Ground-state phase diagram of the Ising model on the ABC-stacked triangular lattice

The infinite ABC-stacked triangular lattice consists of the integer points (x, y, z) with x − y ≡ z mod 3, with metric R² = x² + xy + y² + 4z². Each site has a spin σ = ±1, and H = Σ J σᵢσⱼ, counting each pair once, with couplings labelled by symmetry class.

class | R² | example | pairs per site
1 | 3 | (0,0,0) to (1,1,0) | 3
2 | 5 | (0,0,0) to (1,0,1) | 3
4 | 9 | (0,0,0) to (3,0,0) | 3
6 | 12 | (0,0,0) to (2,2,0) | 3

Bound the ground-state energy per site, E₀, for all real J₁, J₂, J₄ and J₆.

With spatial averages C = ⟨σᵢσⱼ⟩, the energy per site is E = 3J₁C₁ + 3J₂C₂ + 3J₄C₄ + 3J₆C₆. An inequality that holds in every state of a small cluster can be averaged over all the cluster's symmetry images. That makes it a linear constraint on these moments in any configuration, periodic or not. Below, a, b, c, … are the values on a cluster's sites, in order, and brackets give the classes of their pairs.

On the straight row a (0,0,0), b (1,1,0), c (2,2,0) [ab, bc in class 1; ac in 6], ⟨(a−b+c)²⟩ = 3 − 4C₁ + 2C₆ ≥ 1, as the sum is odd, so L₁ = 1 − 2C₁ + C₆ ≥ 0.
On the equilateral triangle a (4,−2,0), b (0,0,0), c (2,2,0) [all pairs in class 6], (a+b+c)² ≥ 1 gives L₂ = 1 + 3C₆ ≥ 0.
On (0,0,0), (3,0,0), (0,3,0) [all pairs in class 4], (a+b+c)² ≥ 1 gives L₃ = 1 + 3C₄ ≥ 0.
On (0,0,0), (1,1,0), (1,0,1) [ab in 1; ac, bc in 2], (a+b−c)² ≥ 1 gives L₄ = 1 + C₁ − 2C₂ ≥ 0.
On (0,0,0), (3,0,0), (2,2,0) [bc in 1; ab in 4; ac in 6], (b+c−a)² ≥ 1 gives L₅ = 1 + C₁ − C₄ − C₆ ≥ 0.
On the sites of L₄, (a+b+c)² ≥ 1 gives L₆ = 1 + C₁ + 2C₂ ≥ 0.
On (2,−1,0), (0,0,0), (1,1,0) [all pairs in class 1], (a+b+c)² ≥ 1 gives L₇ = 1 + 3C₁ ≥ 0.
On a (2,−1,0), b (0,0,0), c (3,0,0), d (2,2,0), e (0,3,0) [ab, ac, cd, de in 1; ad, bc, be, ce in 4; ae, bd in 6], ⟨(b+c+e−a−d)²⟩ = 5 − 8C₁ + 8C₄ − 4C₆ ≥ 1, so L₈ = 1 − 2C₁ + 2C₄ − C₆ ≥ 0.
On a (0,0,0), b (1,1,0), c (0,−1,1), d (1,0,1), e (2,1,1) [ab, cd, de in 1; ac, ad, bd, be in 2; ae, bc in a further class 5, with R² = 11; ce in 6], ⟨(c+d+e−a−b)²⟩ = 5 + 6C₁ − 8C₂ + 2C₆ − 4C₅ ≥ 1, so 2 + 3C₁ − 4C₂ + C₆ − 2C₅ ≥ 0. On a (0,0,0), b (−2,1,0), c (1,1,0), d (0,3,0), e (1,0,1) [ab, ac, cd in 1; ae, ce in 2; ad, bc in 4; be, de in 5; bd in 6], ⟨(b+d+e−a−c)²⟩ = 5 − 2C₁ − 4C₂ − 4C₄ + 2C₆ + 4C₅ ≥ 1, so 2 − C₁ − 2C₂ − 2C₄ + C₆ + 2C₅ ≥ 0. Adding these two cancels C₅ and leaves 4 + 2C₁ − 6C₂ − 2C₄ + 2C₆ ≥ 0, or L₉ = 2 + C₁ − 3C₂ − C₄ + C₆ ≥ 0.
On a (0,0,0), b (1,1,0), c (0,−1,1), d (1,0,1), e (2,1,1) [ab, cd, de in 1; ac, ad, bd, be in 2; ae, bc in 5; ce in 6], ⟨(a+b+c+d+e)²⟩ = 5 + 6C₁ + 8C₂ + 2C₆ + 4C₅ ≥ 1, so 2 + 3C₁ + 4C₂ + C₆ + 2C₅ ≥ 0. On a (0,0,0), b (−2,1,0), c (1,1,0), d (0,3,0), e (1,0,1) [ab, ac, cd in 1; ae, ce in 2; ad, bc in 4; be, de in 5; bd in 6], ⟨(a−b+c−d+e)²⟩ = 5 − 2C₁ + 4C₂ − 4C₄ + 2C₆ − 4C₅ ≥ 1, so 2 − C₁ + 2C₂ − 2C₄ + C₆ − 2C₅ ≥ 0. Adding these two cancels C₅ and leaves 4 + 2C₁ + 6C₂ − 2C₄ + 2C₆ ≥ 0, or L₁₀ = 2 + C₁ + 3C₂ − C₄ + C₆ ≥ 0.
On a (1,−2,0), b (0,0,0), c (3,0,0), d (1,1,0), e (−1,2,0) [ab, bd, be, cd, de in 1; ad, bc in 4; ac, ae, ce in 6], ⟨(a−b+c−d+e)²⟩ = 5 − 6C₁ − 4C₄ + 6C₆ ≥ 1, so L₁₁ = 2 − 3C₁ − 2C₄ + 3C₆ ≥ 0.
On a (2,−1,0), b (0,0,0), c (−2,1,0), d (0,3,0), e (1,0,1), f (−1,1,1) [ab, bc, ef in 1; ae, be, bf, cf in 2; bd in 4; af, ce, de, df in 5; ac, ad, cd in 6], ⟨(a+2b+c−d−e−f)²⟩ = 9 + 10C₁ − 12C₂ − 4C₄ − 2C₆ ≥ 1, so L₁₂ = 4 + 5C₁ − 6C₂ − 2C₄ − C₆ ≥ 0.
On the sites of L₁₂, ⟨(a+2b+c−d+e+f)²⟩ = 9 + 10C₁ + 12C₂ − 4C₄ − 2C₆ ≥ 1, so L₁₃ = 4 + 5C₁ + 6C₂ − 2C₄ − C₆ ≥ 0.
On the centred hexagon a (2,−1,0), b (0,0,0), c (3,0,0), d (1,1,0), e (−1,2,0), f (2,2,0), g (0,3,0) [ab, ac, ad, bd, be, cd, cf, de, df, dg, eg, fg in 1; ae, af, bc, bg, cg, ef in 4; ag, bf, ce in 6], ⟨(a+b+c+d+e+f+g)²⟩ = 7 + 24C₁ + 12C₄ + 6C₆ ≥ 1, so L₁₄ = 1 + 4C₁ + 2C₄ + C₆ ≥ 0.

These enclose a polytope with 14 vertices. As E is linear, its least value at a vertex bounds E₀ from below.

vertex | k with Lₖ = 0 | C₁ | C₂ | C₄ | C₆ | E
I | 1, 4, 5, 8, 9, 11, 12 | 1 | 1 | 1 | 1 | 3J₁ + 3J₂ + 3J₄ + 3J₆
II | 1, 5, 6, 8, 10, 11, 13 | 1 | −1 | 1 | 1 | 3J₁ − 3J₂ + 3J₄ + 3J₆
III | 3, 4, 5, 7, 8, 12, 14 | −1/3 | 1/3 | −1/3 | 1 | J₂ + 3J₆ − J₁ − J₄
IV | 3, 5, 6, 7, 8, 13, 14 | −1/3 | −1/3 | −1/3 | 1 | 3J₆ − J₁ − J₂ − J₄
V | 2, 5, 7, 9, 11, 12 | −1/3 | 1/9 | 1 | −1/3 | (J₂ + 9J₄ − 3J₁ − 3J₆)/3
VI | 1, 2, 3, 4, 8 | 1/3 | 2/3 | −1/3 | −1/3 | J₁ + 2J₂ − J₄ − J₆
VII | 1, 2, 3, 6, 8 | 1/3 | −2/3 | −1/3 | −1/3 | J₁ − 2J₂ − J₄ − J₆
VIII | 2, 4, 7, 9, 12, 14 | −1/3 | 1/3 | 1/3 | −1/3 | J₂ + J₄ − J₁ − J₆
IX | 2, 6, 7, 10, 13, 14 | −1/3 | −1/3 | 1/3 | −1/3 | J₄ − J₁ − J₂ − J₆
X | 2, 5, 7, 10, 11, 13 | −1/3 | −1/9 | 1 | −1/3 | (9J₄ − 3J₁ − J₂ − 3J₆)/3
XI | 1, 2, 4, 9, 11 | 1/3 | 2/3 | 0 | −1/3 | J₁ + 2J₂ − J₆
XII | 1, 2, 6, 10, 11 | 1/3 | −2/3 | 0 | −1/3 | J₁ − 2J₂ − J₆
XIII | 2, 3, 4, 14 | 0 | 1/2 | −1/3 | −1/3 | (3J₂ − 2J₄ − 2J₆)/2
XIV | 2, 3, 6, 14 | 0 | −1/2 | −1/3 | −1/3 | (−3J₂ − 2J₄ − 2J₆)/2

Periodic structures realize these:
I: σ = +1 everywhere.
II: σ = −1 only where z ≡ 0 mod 2 (2-site cell).
III: σ = −1 only where x + z ≡ 0 mod 2 (2-site cell).
IV: σ = −1 only where y ≡ 0 mod 2 (2-site cell).
V: σ = −1 only where y ≡ 0 mod 3 (3-site cell).
VI: σ = −1 only where x + 2y − z ≡ 0, 1 mod 4 (4-site cell).
VII: σ = −1 only where x + 2y + z ≡ 0, 1 mod 4 (4-site cell).
VIII: σ = −1 only where y ≡ 0, 1 mod 4 (4-site cell).
IX: σ = −1 only where y + 2z ≡ 0, 1 mod 4 (4-site cell).
X: σ = −1 only where 2x + z ≡ 0, 1, 3 mod 6 (6-site cell).
XI: σ = −1 only where y ≡ 0, 1, 2, 3 mod 8 (8-site cell).
XII: σ = −1 only where y + 4z ≡ 0, 1, 2, 3 mod 8 (8-site cell).
XIII: σ = −1 only where x − 3y − z ≡ 0, 1, 3, 6 mod 8 (8-site cell).
XIV: σ = −1 only where 4x + 3y − z ≡ 0, 1, 2, 3 mod 8 (8-site cell).

As all 14 are realized, the bound is always exact. A realized vertex is a ground state wherever no adjacent vertex (in brackets) is lower, for example:
XII: 2J₁ + 3J₄ + 4J₆ ≥ J₂ (II), J₄ ≤ 0 (VII), J₂ + J₄ ≥ 2J₁ (IX), 5J₂ + 9J₄ ≥ 6J₁ (X), J₂ ≥ 0 (XI).
XIII: 8J₆ ≥ 2J₁ + J₂ (III), 2J₁ + J₂ ≥ 0 (VI), 4J₄ ≥ 2J₁ + J₂ (VIII), J₂ ≤ 0 (XIV).
XIV: J₂ + 8J₆ ≥ 2J₁ (IV), 2J₁ ≥ J₂ (VII), J₂ + 4J₄ ≥ 2J₁ (IX), J₂ ≥ 0 (XIII).

The last table starts from the box in which each moment has its own range, and admits the Lₖ by cluster size. It counts the region's vertices and those that a structure realizes. The searches whose results were kept took 1 s.

inequalities | vertices | realized | relative volume
none | 16 | 2 | 18.8
up to 3 sites | 14 | 6 | 2.01
up to 5 sites | 16 | 12 | 1.06
up to 6 sites | 14 | 12 | 1.04
up to 7 sites | 14 | 14 | 1.00